Lehmann's bounds on two ¹A₁′ levels of BH₃⁶⁺ (centred triangle, R = 2 bohr)

Two electrons move in the continuum around fixed nuclei: H(1), H(2) and H(3) form an equilateral triangle, at a distance R from B at its centre, where R = 2. In atomic units Ĥ = h₁ + h₂ + 1/r₁₂, with h = −∇²/2 − 5/r_B − 1/r_H(1) − 1/r_H(2) − 1/r_H(3). Energies omit the nuclear repulsion, 3·5/2 + 3·1/3.464 ≈ 8.366. The point group is D3h, with B at (0, 0, 0), H(1) at (2.00, 0, 0), H(2) at (−1.00, 1.73, 0) and H(3) at (−1.00, −1.73, 0). In the sector ¹A₁′ (totally symmetric), the levels are E₀ ≤ E₁ ≤ …, with each multiplet counted once. Enclose the lowest few together.

Energy bounds are rounded outwards (lower ones and ρ down, upper ones up), and certified gaps are rounded up. The height above E₀ and its percentage come from the printed bounds.

The states of h below −1.49 are counted by the eigenvalues above 1 of its Birman–Schwinger kernel. Expanding that in 2024 Sturmians, with a bound on the rest, shows that eigenvalue number 31 is at most 0.961, so there are only 30: 7×a₁′ + 6×e′ + 4×a₂″ + 3×e″ + a₂′. Gaussian orbitals |i⟩ approximate those, and 3×e′ + 3×a₁′ + 2×a₂″ more allow for correlation. Bounds on their residuals prove h ≥ Σ eᵢ|i⟩⟨i| − 1.49(1 − P), where P projects on all 41. These are the main ones used below, with their radius about the centre of charge, their mean inverse distance from each kind of centre (which shows where they sit) and their e:

orbital | √⟨r²⟩ | ⟨1/r_B⟩ | ⟨1/r_H(1)⟩ | e
1a₁′ | 0.346 | 5.00 | 0.50 | −14.002
2a₁′ | 1.30 | 1.24 | 0.52 | −4.645
3a₁′ | 2.1 | 0.69 | 0.62 | −2.961
4a₁′ | 2.3 | 0.64 | 0.39 | −2.514
5a₁′ | 2.5 | 0.47 | 0.47 | −2.064
6a₁′ | 3.5 | 0.42 | 0.34 | −1.682
7a₁′ | 3.9 | 0.40 | 0.29 | −1.565

Without repulsion a configuration has its bare energy, the sum of its e. A state with an electron outside P is only known to lie above −14.002 − 1.49 = −15.492, a ceiling on every bound from these orbitals. Bazley's projection restores part of the repulsion: by Cauchy–Schwarz, 1/r₁₂ is at least the operator that is (Q r₁₂ Q)⁻¹ on a set Q of configurations and 0 elsewhere, so that replacement lowers every level.

Alone in Q, a configuration is lifted by 1/⟨r₁₂⟩, which is less than its true ⟨1/r₁₂⟩, while the others stay at their bare energies. The lowest few are:

sector | configuration | bare | ⟨r₁₂⟩ | bare + 1/⟨r₁₂⟩ | ⟨1/r₁₂⟩
¹A₁′ | (1a₁′)² | −14.002 − 14.002 = −28.004 | 0.4375 | −25.72 | 3.13
¹A₁′ | 1a₁′ 2a₁′ | −14.002 − 4.645 = −18.647 | 1.241 | −17.84 | 1.15
¹A₁′ | 1a₁′ 3a₁′ | −14.002 − 2.961 = −16.963 | 1.971 | −16.46 | 0.661
¹A₁′ | 1a₁′ 4a₁′ | −14.002 − 2.514 = −16.516 | 2.132 | −16.05 | 0.624
¹A₁′ | 1a₁′ 5a₁′ | −14.002 − 2.064 = −16.066 | 2.419 | −15.65 | 0.470
¹A₁′ | 1a₁′ 6a₁′ | −14.002 − 1.682 = −15.684 | 3.279 | −15.38 | 0.413
¹A₁′ | 1a₁′ 7a₁′ | −14.002 − 1.565 = −15.567 | 3.653 | −15.29 | 0.390

That projection supplies a ρ ≤ Eₙ. Take the lowest n Ritz functions ψ of K correlated Gaussians, with upper bounds λ and residuals r = (Ĥ − λ)ψ. If their matrix of (Ĥ − x)(Ĥ − ρ) has k negative eigenvalues, then at least k levels lie between x and ρ, so Eₙ₋ₖ > x. That is Lehmann's bound. Even with half its kinetic energy, h is certified to stay above −30. So with T the electrons' kinetic energy and any s > 0, Ĥ + c ≥ (T + s)/2 for c = 60 + s/2. Dividing the product by Ĥ + c gives a weighted bound, in which (ρ + c)μ takes the place of ‖r‖² when x is near λ, for a certified μ ≥ 2⟨r|(T + s)⁻¹|r⟩. For comparison, "one by one" estimates the gap from applying that to single functions from the top down, each taking as its ρ the better of the result for the level above and Bazley's bound on it.

¹A₁′ has 10·11/2 (a₁′⊗a₁′) + 9·10/2 (e′⊗e′) + 6·7/2 (a₂″⊗a₂″) + 3·4/2 (e″⊗e″) + 1·2/2 (a₂′⊗a₂′) = 128 configurations. With Q made from the lowest orbitals:

orbitals | size of Q | E₀ ≥ | E₁ ≥ | E₂ ≥
1 | 1 | −25.719 | −18.647 | −16.963
3 | 2 | −25.714 | −18.647 | −16.963
4 | 4 | −25.653 | −17.802 | −16.963
5 | 5 | −25.651 | −17.799 | −16.963
8 | 10 | −25.634 | −17.777 | −16.516
13 | 18 | −25.621 | −17.756 | −16.416
18 | 30 | −25.619 | −17.755 | −16.415
30 | 66 | −25.606 | −17.743 | −16.395
36 | 94 | −25.551 | −17.710 | −16.377
41 | 128 | −25.258 | −17.646 | −16.339

Take n = 2, ρ = −16.339, s = 20 and c = 70. In brackets is each Ritz value's gap to its weighted lower bound, with both rounded outwards:

K | λ₀ | λ₁ | seconds
4 | −24.544 (20.313) | −17.155 (12.931) | 0.4
8 | −24.982 (0.697) | −17.497 (8.075) | 0.9
16 | −25.023 (0.114) | −17.590 (1.057) | 2.2
32 | −25.030 (0.012) | −17.605 (0.138) | 5.8
64 | −25.03100 (0.00076) | −17.6066 (0.0099) | 19
128 | −25.031046 (0.000072) | −17.60671 (0.00073) | 74

At K = 128, the certified gaps compare with the estimates from the matrix's diagonal alone:

level | ‖r‖²/(ρ − λ) | unweighted gap | μ(ρ + c)/(ρ − λ) | weighted gap | one by one
E₀ | 5.09/8.692046 ≈ 0.59 | 0.61 | 1.16×10⁻⁵·53.661/8.692046 ≈ 7.2×10⁻⁵ | 0.000072 | 8.2×10⁻⁵
E₁ | 4.04/1.26771 ≈ 3.2 | 3.2 | 1.71×10⁻⁵·53.661/1.26771 ≈ 0.00072 | 0.00073 | 0.00072

level | leading configurations (uncertified) | best enclosure | height above E₀
E₀ | (1a₁′)² 98% | [−25.031118, −25.031046] | —
E₁ | 1a₁′ 2a₁′ 93% | [−17.60744, −17.60671] | [7.423606, 7.424408] (±0.0054%)